Two fermions and an impurity in a one-dimensional trap

Two identical fermions A of mass 3 and an atom B of mass 1 move on a continuous line, each in a harmonic trap with ħ = ω = 1. Pairs repel by gδ(x − x′), with g(AB) = 0.5. E is the second level of odd parity of the internal motion, without the centre of mass's ½.

Bounds are rounded outwards (lower ones down, upper ones up). Gaps come from the printed numbers.

In mass-scaled coordinates this is a plane oscillator, where a pair of reduced mass μ makes a δ line of strength γ = g√μ: 0.5√(3/4) = 0.43301 for AB. Each ordering fills a wedge of angle φ, with cos²φ = (3/2) × (3/4)/3² = 1/8 (69.295°) for AAB and cos²φ = (3/4) × (3/4)/1² = 9/16 (41.410°) for ABA. Free levels are 2, 4, 4, 6, 6, 6, 8, 8, …, and hard cores on all three pairs give 1 + 180°/41.410° in ABA, so 4 ≤ E ≤ 5.347.

In the free states with (2, 1) and (0, 3) quanta along and across AA, √π V = 2 × 0.43301 × [[0.2119, 0.2250], [0.2250, 0.6904]] ≈ [[0.184, 0.195], [0.195, 0.598]], with eigenvalues 0.107 and 0.675, so first order estimates 4 + 0.107/√π = 4.060.

Weinstein weakens each line by letting it act on only n Hermite modes. With G their free resolvent, each negative eigenvalue of 1/γ + G(ε) is a level lifted above ε. One mode for each line lifts this level by less than 0.01.

Rayleigh–Ritz with polynomials in each wedge's polar coordinates gives upper bounds. Gaps are relative to the shift from 4, about 0.0651.
n | trial functions | lower | upper | gap | time
1 | hard cores | 4.00 | 5.35 | 2074% | 20 ms
2 | 12 | 4.06 | 4.22 | 246% | 30 ms
4 | 40 | 4.065079 | 4.065150 | 0.11% | 30 ms
8 | 84 | 4.06508112 | 4.06508135 | 0.00035% | 50 ms
So 4.06508112 ≤ E ≤ 4.06508135.

The same methods enclose the other low levels of this symmetry.
level | free | bounds (lower at n = 8) | all cores hard
lowest | 2 | [2.374772, 2.374776] | 1 + 180°/69.295° ≈ 3.598 in AAB
third | 4 | [4.336827, 4.336835] | 3 + 180°/69.295° ≈ 5.598 in AAB
fourth | 6 | [6.011774, 6.011775] | 1 + 360°/69.295° ≈ 6.195 in AAB
fifth | 6 | [6.056738, 6.056739] | 3 + 180°/41.410° ≈ 7.347 in ABA
sixth | 6 | [6.311093, 6.311108] | 5 + 180°/69.295° ≈ 7.598 in AAB

Scaling all couplings:
g(AB) | lower at n = 16 | upper
0.05 | 4.0060498 | 4.0060499
0.25 | 4.0312787 | 4.0312788
1 | 4.1394285 | 4.1394288
5 | 4.6999784 | 4.6999803